Frustrating spins 2 on a strip of 3 edge-sharing triangles

All 5 sites have spin s = 2. H = Σ J Sᵢ·Sⱼ over 7 bonds:
J = 1 on 1–2, 2–3, 3–4, 4–5
J = x on 1–3, 2–4, 3–5
As x rises from 0, bound the first point x* at which the ground state's total spin changes.

Bounds are rounded outwards (lower ones down, upper ones up), and the intercepts and slopes of the states' lines are rounded up. Percentages come from the printed bounds.

Write H = A + xB. For x ≤ 0, Lieb–Mattis applies to the sublattices {1,3,5} and {2,4}, of spins 3×2 = 6 and 2×2 = 4, so S = 2. Let E be the lowest energy with S = 2, and F that of the other 10 sectors. Certified diagonalization (<0.1 s) gives, at x = 0:
S | multiplets | energy ≥ | slope ⟨B⟩ ≤
0 | 16 | −17.173 | 5.429
1 | 45 | −18.428 | 8.121
2 | 65 | −19.604 | 10.930
3 | 70 | −17.595 | 10.999
4 | 64 | −14.952 | 10.948
5 | 51 | −11.662 | 10.828
The 5 sectors left out have energy ≥ −7.700.

Split B into solvable pieces, with S(…) summing spins:
  S₃·S(1,5) ≥ −2×(4 + 1) = −10
  S₂·S₄ ≥ −2×(2 + 1) = −6
So B ≥ −10 − 6 = −16. By Weyl, F ≥ −18.428 − 16x while E's state at x = 0 gives E ≤ −19.603 + 10.93x, so x* ≥ 1.175/26.93 ≥ 0.0436.

E and F are concave, so they lie above their chords and below their states' lines ⟨A⟩ + x⟨B⟩. The spin holds while one of E's lines is under F's chords, and has changed once one of F's lines is under E's chords. A coarse scan first finds the spin changed at x = 0.5, so start there.
x = 0.5: E ≥ −14.972 with line −17.528 + 5.115x, and F ≥ −15.933 (S = 0) with line −14.692 − 2.479x.
  −19.603 + 10.93x minus F's chord is −1.175 at 0 and 1.795 at 0.5, so x* ≥ 0.5×1.175/2.97 ≥ 0.19.
  −14.692 − 2.479x minus E's chord is 4.912 at 0 and −0.9595 at 0.5, so x* ≤ 0.5×4.912/5.8715 ≤ 0.42.
x = 0.3: E ≥ −16.51 with line −19.308 + 9.334x, and F ≥ −16.294 (S = 1) with line −17.972 + 5.599x.
  [0, 0.3] is safe: at worst, at 0.3, −16.507 < −16.294.
  −19.308 + 9.334x minus F's chord is −0.2138 at 0.3 and 1.292 at 0.5, so x* ≥ 0.3 + 0.2×0.2138/1.5058 ≥ 0.328.
  −17.972 + 5.599x minus E's chord is 0.2177 at 0.3 and −0.2005 at 0.5, so x* ≤ 0.3 + 0.2×0.2177/0.4182 ≤ 0.405.
x = 0.35: E ≥ −16.057 with line −19.112 + 8.73x, and F ≥ −16.034 (S = 1) with line −17.698 + 4.757x.
  [0.3, 0.35] is safe: at worst, at 0.35, −16.056 < −16.034.
  −19.112 + 8.73x minus F's chord is −0.0225 at 0.35 and 1.186 at 0.5, so x* ≥ 0.35 + 0.15×0.0225/1.2085 ≥ 0.3527.
  −17.698 + 4.757x minus E's chord is 0.02395 at 0.35 and −0.3475 at 0.5, so x* ≤ 0.35 + 0.15×0.02395/0.37145 ≤ 0.3597.
x = 0.365: E ≥ −15.9274 with line −19.0333 + 8.5096x, and F ≥ −15.9647 (S = 1) with line −17.5938 + 4.4637x.
  −19.112 + 8.73x minus F's chord is −0.0225 at 0.35 and 0.03915 at 0.365, so x* ≥ 0.35 + 0.015×0.0225/0.06165 ≥ 0.3554.
  −17.5938 + 4.4637x minus E's chord is 0.025495 at 0.35 and −0.0371495 at 0.365, so x* ≤ 0.35 + 0.015×0.025495/0.0626445 ≤ 0.3562.

So 0.3554 ≤ x* ≤ 0.3562. The width is 0.23% of the lower end, and Weyl's bound reached 12% of that end. To first order in x, S = 1 would cross at (−18.428 + 19.604)/(10.93 − 8.121) ≈ 0.419. Classical spins start to cant near 0.293. Further diagonalization finds a ground state with S = 1 at x = 0.357; S = 0 at x = 0.5; S = 1 at x = 1 and 1.5; S = 2 at x = 2, 3, 5 and 10.